Lehmann's bounds on three ¹A₁ levels of BeH₂⁴⁺ (isosceles triangle with apex angle 120°, R = 1.25 bohr)

Two electrons move in the continuum around fixed nuclei: H(1) and H(2) are each a distance R from Be, at an angle of 120°, where R = 1.25. In atomic units Ĥ = h₁ + h₂ + 1/r₁₂, with h = −∇²/2 − 1/r_H(1) − 4/r_Be − 1/r_H(2). Energies omit the nuclear repulsion, 2·4/1.25 + 1/2.165 ≈ 6.862. The point group is C2v, with H(1) at (0, 1.08, −0.42), Be at (0, 0, 0.21) and H(2) at (0, −1.08, −0.42). In the sector ¹A₁ (totally symmetric), the levels are E₀ ≤ E₁ ≤ …, with each multiplet counted once. Enclose the lowest few together.

Energy bounds are rounded outwards (lower ones and ρ down, upper ones up), and certified gaps are rounded up. Heights above E₀ and their percentages come from the printed bounds.

The states of h below −0.87 are counted by the eigenvalues above 1 of its Birman–Schwinger kernel. Expanding that in 1950 Sturmians, with a bound on the rest, shows that eigenvalue number 31 is at most 0.935, so there are only 30: 13×a₁ + 7×b₂ + 7×b₁ + 3×a₂. Gaussian orbitals |i⟩ approximate those, and 4×b₂ + 7×a₁ + 3×b₁ + a₂ more allow for correlation. Bounds on their residuals prove h ≥ Σ eᵢ|i⟩⟨i| − 0.87(1 − P), where P projects on all 45. These are the main ones used below, with their radius about the centre of charge, their mean inverse distance from each kind of centre (which shows where they sit) and their e:

orbital | √⟨r²⟩ | ⟨1/r_H(1)⟩ | ⟨1/r_Be⟩ | e
1a₁ | 0.476 | 0.80 | 4.00 | −9.606
2a₁ | 1.22 | 0.99 | 1.13 | −3.789
3a₁ | 1.4 | 0.60 | 1.10 | −3.140
4a₁ | 1.9 | 0.72 | 0.65 | −2.084
5a₁ | 2.2 | 0.54 | 0.62 | −1.856
6a₁ | 2.5 | 0.48 | 0.57 | −1.763
7a₁ | 3.0 | 0.37 | 0.54 | −1.569

Without repulsion a configuration has its bare energy, the sum of its e. A state with an electron outside P is only known to lie above −9.606 − 0.87 = −10.476, a ceiling on every bound from these orbitals. Bazley's projection restores part of the repulsion: by Cauchy–Schwarz, 1/r₁₂ is at least the operator that is (Q r₁₂ Q)⁻¹ on a set Q of configurations and 0 elsewhere, so that replacement lowers every level.

Alone in Q, a configuration is lifted by 1/⟨r₁₂⟩, which is less than its true ⟨1/r₁₂⟩, while the others stay at their bare energies. The lowest few are:

sector | configuration | bare | ⟨r₁₂⟩ | bare + 1/⟨r₁₂⟩ | ⟨1/r₁₂⟩
¹A₁ | (1a₁)² | −9.606 − 9.606 = −19.212 | 0.5477 | −17.39 | 2.50
¹A₁ | 1a₁ 2a₁ | −9.606 − 3.789 = −13.395 | 1.246 | −12.59 | 1.10
¹A₁ | 1a₁ 3a₁ | −9.606 − 3.140 = −12.746 | 1.277 | −11.96 | 1.08
¹A₁ | 1a₁ 4a₁ | −9.606 − 2.084 = −11.690 | 1.819 | −11.14 | 0.649
¹A₁ | 1a₁ 5a₁ | −9.606 − 1.856 = −11.462 | 2.171 | −11.00 | 0.621
¹A₁ | 1a₁ 6a₁ | −9.606 − 1.763 = −11.369 | 2.333 | −10.94 | 0.554
¹A₁ | 1a₁ 7a₁ | −9.606 − 1.569 = −11.175 | 2.700 | −10.80 | 0.528

That projection supplies a ρ ≤ Eₙ. Take the lowest n Ritz functions ψ of K correlated Gaussians, with upper bounds λ and residuals r = (Ĥ − λ)ψ. If their matrix of (Ĥ − x)(Ĥ − ρ) has k negative eigenvalues, then at least k levels lie between x and ρ, so Eₙ₋ₖ > x. That is Lehmann's bound. Even with half its kinetic energy, h is certified to stay above −18.6. So with T the electrons' kinetic energy and any s > 0, Ĥ + c ≥ (T + s)/2 for c = 37.2 + s/2. Dividing the product by Ĥ + c gives a weighted bound, in which (ρ + c)μ takes the place of ‖r‖² when x is near λ, for a certified μ ≥ 2⟨r|(T + s)⁻¹|r⟩. For comparison, "one by one" estimates the gap from applying that to single functions from the top down, each taking as its ρ the better of the result for the level above and Bazley's bound on it.

¹A₁ has 20·21/2 (a₁⊗a₁) + 11·12/2 (b₂⊗b₂) + 10·11/2 (b₁⊗b₁) + 4·5/2 (a₂⊗a₂) = 341 configurations. With Q made from the lowest orbitals:

orbitals | size of Q | E₀ ≥ | E₁ ≥ | E₂ ≥ | E₃ ≥
1 | 1 | −17.387 | −13.395 | −12.746 | −11.690
2 | 2 | −17.384 | −13.395 | −12.746 | −11.690
3 | 4 | −17.345 | −12.746 | −12.559 | −11.690
4 | 5 | −17.342 | −12.746 | −12.558 | −11.690
6 | 10 | −17.315 | −12.556 | −11.930 | −11.690
9 | 20 | −17.309 | −12.537 | −11.927 | −11.369
13 | 34 | −17.300 | −12.522 | −11.925 | −11.175
30 | 153 | −17.283 | −12.510 | −11.886 | −11.124
37 | 227 | −17.234 | −12.475 | −11.854 | −11.110
45 | 341 | −17.021 | −12.414 | −11.803 | −11.101

Take n = 3, ρ = −11.101, s = 10 and c = 42.2. In brackets is each Ritz value's gap to its weighted lower bound, with both rounded outwards:

K | λ₀ | λ₁ | λ₂ | seconds
12 | −16.797 (2.087) | −12.248 (5.248) | −11.660 (5.068) | 0.2
24 | −16.855 (0.176) | −12.355 (1.264) | −11.750 (1.621) | 0.6
48 | −16.866 (0.020) | −12.375 (0.200) | −11.773 (0.334) | 1.7
96 | −16.8681 (0.0028) | −12.379 (0.021) | −11.776 (0.040) | 5.4
192 | −16.86828 (0.00034) | −12.3796 (0.0032) | −11.7769 (0.0063) | 20
384 | −16.868302 (0.000043) | −12.37970 (0.00050) | −11.7769 (0.0012) | 98

At K = 384, the certified gaps compare with the estimates from the matrix's diagonal alone:

level | ‖r‖²/(ρ − λ) | unweighted gap | μ(ρ + c)/(ρ − λ) | weighted gap | one by one
E₀ | 1.17/5.767302 ≈ 0.20 | 0.21 | 7.77×10⁻⁶·31.099/5.767302 ≈ 4.2×10⁻⁵ | 0.000043 | 5.2×10⁻⁵
E₁ | 1.12/1.27870 ≈ 0.88 | 1.4 | 1.98×10⁻⁵·31.099/1.27870 ≈ 0.00048 | 0.00050 | 0.0010
E₂ | 1.30/0.6759 ≈ 1.9 | 1.5 | 2.28×10⁻⁵·31.099/0.6759 ≈ 0.0010 | 0.0012 | 0.0010

level | leading configurations (uncertified) | best enclosure | height above E₀
E₀ | (1a₁)² 98% | [−16.868345, −16.868302] | —
E₁ | 1a₁ 2a₁ 95% | [−12.38020, −12.37970] | [4.488102, 4.488645] (±0.0060%)
E₂ | 1a₁ 3a₁ 93% | [−11.7781, −11.7769] | [5.090202, 5.091445] (±0.012%)